Closed-walk bounds for the Kitaev model on a 2/5-depleted square lattice, K = (3, 3, 3, 2)

Spins 1/2, with their three Pauli matrices Γ, sit on an infinite square lattice with 2/5 of its sites removed. Its 2D cell has six sites (A1, A2, B, C1, C2, D), and C2(0,−1) is C2 shifted by (0,−1) cells. Each cell's seven bonds form four symmetry classes:
class 1, K₁ = 3: A1–B, A2–B (making three-site paths)
class 2, K₂ = 3: C1–C2(0,−1) (making dimers)
class 3, K₃ = 3: A1–C1, A2–C2 (making dimers)
class 4, K₄ = 2: A1–D(−1,0), A2–D (making three-site paths)
A site uses a different Γ for each of its bonds in H = Σ K ΓᵢΓⱼ. Bound the ground-state energy per site, e, without assuming a flux sector.

Bounds are rounded outwards (lower ones down, upper ones up). Gaps come from the printed bounds.

Kitaev's mapping turns H into free Majorana fermions with conserved bond signs uᵢⱼ = −uⱼᵢ = ±1. For the best signs, e = −⟨|ε|⟩/2, averaged over the eigenvalues ε of Mᵢⱼ = iKuᵢⱼ. Row sums show |ε| ≤ 8. The moments μₙ = ⟨εⁿ⟩ count closed walks, and odd loops cancel against their reverses. Let w₁ be the mean product of iu around these loops, from −1 (π flux) to 1:
w₁: A1–B–A2–D–A1(1,0)–C1(1,0)–C2(1,−1)–A2(1,−1)–B(1,−1)–A1(1,−1)–D(0,−1)–A2(0,−1)–C2(0,−1)–C1, one 14-site loop a cell
With ΣK² = 22 at A1, 18 at B, 18 at C1 and 8 at D,
  μ₂ = 53/3
  μ₄ = 1567/3
  μ₆ = 52082/3
  μ₈ = 1826767/3
  μ₁₀ = 66140198/3
  μ₁₂ = 2445652198/3
  μ₁₄ = 91805829812/3 + 4408992w₁
  μ₁₆ = 3485720415727/3 + 755827200w₁
  μ₁₈ = 133538539007726/3 + 77417490528w₁

Cauchy–Schwarz gives e ≥ −√μ₂/2 ≥ −2.1016. An even polynomial that touches t = |ε| from above at 2 and 6 uses more:
  10944 + 3760t² − 92t⁴ + t⁶ − 12288t = (t − 2)²(t − 6)²(76 + 16t + t²) ≥ 0.
Averaging gives 12288⟨|ε|⟩ ≤ 140030/3 for any flux. So e ≥ −70015/36864 > −1.8993.

For a trial sector, take u = 1 along each bond as listed, but −1 on A2–D, repeated in every cell. Then w₁ = 1, and this sector has μ₄ = 1567/3 and μ₆ = 52082/3. Hölder's inequality gives e ≤ −√(μ₂³/μ₄)/2 ≤ −1.6245, and polynomials under |ε| of degree 8, 12, 16, 20 and 60 give −1.7431, −1.7808, −1.8034, −1.8143 and −1.8286. An uncertified band sum is −1.8306.

Any even polynomial above |ε| on [0, 8] bounds e from below once every loop is given its worst flux. A linear program picks one of each degree, and Sturm's theorem checks it. The last two columns describe the uncertified optimum.
degree | loop types | e ≥ | relative gap to −1.8286 | touches at t | w₁
2 | 0 | −2.1016 | 15% | 4.2 | –
4 | 0 | −2.0070 | 9.8% | 3.6, 8.0 | –
6 | 0 | −1.8965 | 3.7% | 2.2, 5.8 | –
8 | 0 | −1.8837 | 3.0% | 2.0, 5.7, 8.0 | –
10 | 0 | −1.8577 | 1.6% | 1.5, 4.5, 6.1 | –
12 | 0 | −1.8539 | 1.4% | 1.4, 4.3, 6.1, 8.0 | –
14 | 1 | −1.8467 | 0.99% | 1.2, 3.7, 5.4, 6.3 | 1
16 | 1 | −1.8454 | 0.92% | 1.2, 3.5, 5.3, 6.2, 8.0 | 1
18 | 1 | −1.8420 | 0.73% | 1.0, 2.9, 4.5, 5.8, 6.4 | 1
20 | 1 | −1.8413 | 0.69% | 1.0, 2.8, 4.4, 5.7, 6.3, 8.0 | 1

The best lower bound is the table's entry for degree 20, from a separate polynomial that isn't printed. So −1.8413 ≤ e ≤ −1.8286. The 0.0127 between the bounds is too wide for this energy argument to fix the sign of w₁.